Enclosing the natural occupation numbers of the 2,2′-bipyridine radical anion

The 2,2′-bipyridine radical anion, C₁₀H₈N₂⁻, has the SMILES c1ccc(-c2ccccn2)nc1 when neutral, whose order numbers its heavy atoms. It is held planar, with these (y, z) in Å and their images under (y, z) → (−y, −z): C1 (0.07, 3.51), C2 (−1.18, 2.85), C3 (−1.22, 1.47), C4 (0, 0.72), C9 (−1.21, −2.70), N10 (−1.22, −1.38). Hydrogens lie on the outer bisectors, with C–H = 1.09 Å. Ĥ is the Coulomb Hamiltonian of 9 of its 13 valence π electrons (74 electrons in all are frozen) in 8 orbitals: π₃² π₄² π₅² π₆² π₇¹ of Hartree–Fock (ROHF) in 6-31G, and the lowest 3 of the 5 virtual π combinations closest to the STO-3G space. Its rounded integrals define a finite-basis problem, not the continuum one. Energies are in mEh, with totals counted from E(ROHF) = −491.992 Eh. The spin-averaged Fock levels are π₃ −228 (19% each on C1 and C8), π₄ −221 (17% each on C2 and C7), π₅ −209 (16% each on C3 and C6), π₆ −134 (18% each on C1 and C8), π₇ 134 (18% each on C4 and C5), π₈ 381 (17% each on C2 and C7), π₉ 392 (16% each on C12 and C9) and π₁₀ 425 (17% each on C4 and C5). Percentages are uncertified weights of orbitals on atoms and, below, of vectors in excitations i → a of the ROHF determinant (only the largest are listed).

ψ is the lowest of 1176 ²Au states (in C₂h), and n₁ ≥ … ≥ n₈ are the eigenvalues of its spin-summed one-electron density matrix. Given sharp floors L under its energy and β under the next level, bound them from the energies E and occupations of trial states φ: configuration interaction truncated by excitation rank. Bounds are rounded outwards. Widths are taken from the printed bounds; other table entries, intermediate steps and diagnostics use unrounded values.

As an exception, sums of occupations come from their rounded bounds. The margin (±) from Weyl's inequality is rounded up.

The second ²Au level (83% π₇ → π₉), rounded down, is β = 96. A verified Cholesky factorization of Ĥ − β plus a rank-one term proves that only ψ lies below it (this step needs the whole matrix, and is not timed below). A converged Temple bound gives L ≈ −53.366. By Eckart, the angle between φ and ψ has sin²θ ≤ (E − L)/(β − L). Half of any orbital's occupation is a probability, sin²α, and no measurement separates two states by more than their angle, so α moves by at most θ. By min–max this holds for each n_k.

CISDT lies 1.9049 above L, so θ ≤ arcsin √(1.9049/149.366) ≈ 0.1132. Its n₆ = 0.0399 has α = 0.1417, so ψ's lies between 2 sin²(0.1417 − θ) and 2 sin²(0.1417 + θ), in [0.001, 0.128]. Its n₄ = 1.9632 has α = 1.4347, so ψ's lies between 2 sin²(1.4347 − θ) and 2 sin²(1.4347 + θ), in [1.878, 1.999]. Weyl's inequality with the trace distance gives only n₆ = 0.0399 ± 0.226, which does not even prove it positive. The last column divides by the uncertified true n₆ = 0.0443.
φ | dimension | ms to find φ | E − L | θ ≤ | true θ (uncertified) | n₄ of φ | of ψ | n₆ of φ | of ψ | width/n₆
ROHF | 1 | <0.1 | 53.4 | 0.641 | 0.27 | 2 | [1.285, 2] | 0 | [0, 0.715] | 16
CIS | 16 | 0.3 | 49.8 | 0.616 | 0.26 | 1.9942 | [1.230, 2] | 0.0058 | [0, 0.770] | 17
CISD | 140 | 2 | 2.63 | 0.134 | 0.048 | 1.9649 | [1.861, 2] | 0.0385 | [0, 0.145] | 3.3
CISDT | 492 | 27 | 1.90 | 0.114 | 0.038 | 1.9632 | [1.878, 1.999] | 0.0399 | [0.001, 0.128] | 2.9
CISDTQ | 919 | 130 | 0.0398 | 0.0164 | 0.0045 | 1.9592 | [1.949, 1.968] | 0.0441 | [0.035, 0.055] | 0.45
CISDTQ5 | 1132 | 240 | 0.0198 | 0.0115 | 0.0030 | 1.9591 | [1.952, 1.966] | 0.0442 | [0.037, 0.052] | 0.34
CISDTQ56 | 1174 | 290 | 3.87×10⁻⁵ | 0.000510 | 0.00012 | 1.9590 | [1.95873, 1.95932] | 0.0443 | [0.04399, 0.04460] | 0.014

With CISDTQ56's θ ≤ 0.000510:
occupation | φ's natural orbital | in φ | α | in ψ
n₁ | 95% π₃ | 1.97783 | 1.46532 | [1.97761, 1.97805]
n₂ | 58% π₄ | 1.96622 | 1.44047 | [1.96596, 1.96649]
n₃ | 95% π₅ | 1.96080 | 1.43033 | [1.96051, 1.96109]
n₄ | 58% π₆ | 1.95903 | 1.42717 | [1.95873, 1.95932]
n₅ | 100% π₇ | 1.01527 | 0.79303 | [1.0142, 1.0163]
n₆ | 98% π₈ | 0.04430 | 0.14938 | [0.04399, 0.04460]
n₇ | 100% π₉ | 0.04414 | 0.14911 | [0.04384, 0.04445]
n₈ | 98% π₁₀ | 0.03241 | 0.12764 | [0.03214, 0.03267]

The weak occupations, from n₆ on, add up to [0.1199, 0.1218], while 9 less the others gives [0.1187, 0.1230]. Between 0.02 and 1.98, a common rule for choosing active orbitals, lie n₁ to n₈, and provably no others. Lowering L by 0.1 would widen n₆ to [0.030, 0.061], by 1 to [0.009, 0.105] and by 10 to [0, 0.307].